Quantum bond vibrations in a C₃₀H₁₈²⁻ skeleton with seven six-membered rings

In a Su–Schrieffer–Heeger model without Coulomb terms, 32 π electrons in all, each of spin ½, move on 30 carbon atoms, bonded along 1–2–3–4–5–6–7–8–9–10–11–12–13–14–1, 4–13, 6–11, 7–18–19–20–21–22–17–18, 8–15–16–17, 19–26–27–28–29–30–25–26, 20–23–24–25. The one-electron matrix h has −t on each of the 36 bonds, and each t is the coordinate of its own untruncated oscillator, with the potential (t − 1)²/κ and the quantum ω. In units of an unstrained bond's hopping, κ = 0.8 and ω = 0.05. Enclose the ground energy E, counted from the free oscillators' zero-point energy.

Bounds are rounded outwards (lower ones down, upper ones up), and both terms of a bond's energy are rounded so as to lower it. The tables' gaps come from the printed numbers.

At t = 1, det(x + h) = x³⁰ − 36x²⁸ + 576x²⁶ − 5424x²⁴ + 33559x²² − 144239x²⁰ + 443957x¹⁸ − 993888x¹⁶ + 1626447x¹⁴ − 1937706x¹² + 1658419x¹⁰ − 994928x⁸ + 401775x⁶ − 102095x⁴ + 14422x² − 841. The occupied Hückel levels are −2.590, −2.397, −2.189, −1.956, −1.722, −1.529, −1.463, −1.364, −1.241, −1.140, −1.047, −0.827, −0.716, −0.567, −0.418, 0.418, which before rounding give −41.494. A Lewis structure that doubles 1–14, 2–3, 4–13, 5–6, 7–8, 9–10, 11–12, 15–16, 17–22, 18–19, 20–21, 23–24, 25–30, 26–27, at t = 1.8, gives E ≤ −14·2.8 = −39.2.

At any geometry the electrons' energy is at least −tr|X| + 2μ, with X = h − μ, and tr|X| ≤ tr(A + XA⁻¹X)/2 for every matrix A > 0. That is quadratic in the t's, so H lies above a set of softened harmonic oscillators. For μ = 0 and a diagonal A, each atom adds −A/2. A bond gains −ct², with c the mean of 1/A on its two atoms, and its ground energy is −c/(1 − κc) + (ω/2)(√(1 − κc) − 1).
A = 2.4, as in McClelland's bound, gives E ≥ −30·1.2 − 36(0.625 + 0.0046) = −58.6656. Better, take A = 2.2 on the 18 atoms with two bonds and 2.6 on the twelve atoms with three bonds:
ten bonds of type 2–2: c = 5/11, 1 − κc = 7/11, energy −0.7143 − 0.0051
16 bonds of type 2–3: c = 60/143, 1 − κc = 95/143, energy −0.6316 − 0.0047
ten bonds of type 3–3: c = 5/13, 1 − κc = 9/13, energy −0.5556 − 0.0042
So E ≥ −(18·2.2 + 12·2.6)/2 − 10·0.7194 − 16·0.6363 − 10·0.5598 = −58.3728.

From above, relaxing the bonds to t = 1 + κp, with p the bond order, moves the levels to −3.71, −3.47, −3.20, −2.88, −2.55, −2.27, −2.14, −2.01, −1.83, −1.68, −1.51, −1.29, −1.08, −0.93, −0.59, 0.59, at an elastic cost of 9.798. From the unrounded levels, that determinant gives E ≤ −51.257, and mixing in states with one phonon and one electron–hole pair gives E ≤ −51.331 (50 ms). The unrounded levels' HOMO–LUMO gap goes from 0.149 to 0.342. The tables give upper minus lower bound relative to the upper bound's gain over Hückel, here 9.837. The choice A = |X|, with μ at the Fermi level, makes the inequality exact at one geometry. At the relaxed one its diagonal is 2.03, 2.02, 1.93, 2.32, 1.82, 2.29, 2.19, 2.28, 1.95, 1.92, 2.32, 1.79, 2.33, 1.92, 1.98, 1.97, 2.28, 2.24, 2.21, 2.29, 1.96, 1.97, 1.98, 1.97, 2.30, 2.28, 1.98, 2.03, 2.03, 1.98. The first two rows are worked above, and the last bound is a separate certificate with a full matrix A.
A | E ≥ | gap
a number | −58.6656 | 75%
by number of bonds | −58.3728 | 72%
|X| with every t ≈ 1.46 | no bound: the oscillators are unstable | undefined
|X| at the relaxed geometry | no bound: the oscillators are unstable | undefined
optimized (0.1 s) | −51.711 | 3.9%

The optimized A leaves frequencies of 0.23 to 0.80 times ω. Against the determinant it loses 0.454, 15% of that in the potential's minimum and 85% in zero-point energy, while the phonon admixture gains 0.074. Uncertified:
bonds | Hückel p | relaxed t | mean t in the lower bound
1–2 | 0.67 | 1.54 | 1.50
1–14 | 0.62 | 1.50 | 1.53
2–3 | 0.62 | 1.49 | 1.53
3–4 | 0.59 | 1.49 | 1.46
4–5 | 0.52 | 1.39 | 1.43
4–13, 6–7 | 0.51 | 1.40 | 1.39
5–6 | 0.58 | 1.49 | 1.48
6–11 | 0.51 | 1.39 | 1.39
7–8 | 0.46 | 1.36 | 1.40
7–18 | 0.52 | 1.42 | 1.41
8–9 | 0.59 | 1.50 | 1.45
8–15 | 0.53 | 1.37 | 1.40
9–10 | 0.65 | 1.49 | 1.54
10–11 | 0.56 | 1.46 | 1.43
11–12 | 0.55 | 1.43 | 1.45
12–13 | 0.53 | 1.43 | 1.44
13–14 | 0.58 | 1.47 | 1.45
15–16 | 0.76 | 1.65 | 1.60
16–17 | 0.50 | 1.36 | 1.40
17–18 | 0.54 | 1.45 | 1.43
17–22 | 0.57 | 1.46 | 1.43
18–19 | 0.50 | 1.39 | 1.41
19–20 | 0.54 | 1.46 | 1.43
19–26 | 0.49 | 1.38 | 1.37
20–21 | 0.56 | 1.44 | 1.42
20–23 | 0.51 | 1.38 | 1.41
21–22 | 0.70 | 1.57 | 1.58
23–24 | 0.77 | 1.65 | 1.60
24–25 | 0.51 | 1.38 | 1.39
25–26 | 0.53 | 1.45 | 1.43
25–30 | 0.58 | 1.46 | 1.45
26–27 | 0.58 | 1.45 | 1.46
27–28, 29–30 | 0.70 | 1.58 | 1.56
28–29 | 0.62 | 1.48 | 1.48

one change | range of relaxed t | E ≥, relaxed A | E ≥, optimized A | E ≤ | gap
ω = 0.03 | as above | unstable | −51.551 | −51.302 | 2.5%
ω = 0.3 | as above | unstable | −53.273 | −51.621 | 16%
ω = 0.5 | as above | unstable | −54.315 | −51.801 | 24%
ω = 1 | as above | unstable | −56.633 | −52.152 | 42%
κ = 0.1 | 1.05 to 1.08 | −42.787 | −42.783 | −42.724 | 4.8%
κ = 0.2 | 1.09 to 1.16 | −44.076 | −44.064 | −43.953 | 4.5%
κ = 0.3 | 1.14 to 1.23 | −45.363 | −45.342 | −45.183 | 4.3%
κ = 1.2 | 1.50 to 2.00 | unstable | −56.841 | −56.261 | 3.9%
κ = 1.5 | 1.60 to 2.28 | unstable | −60.745 | −59.970 | 4.2%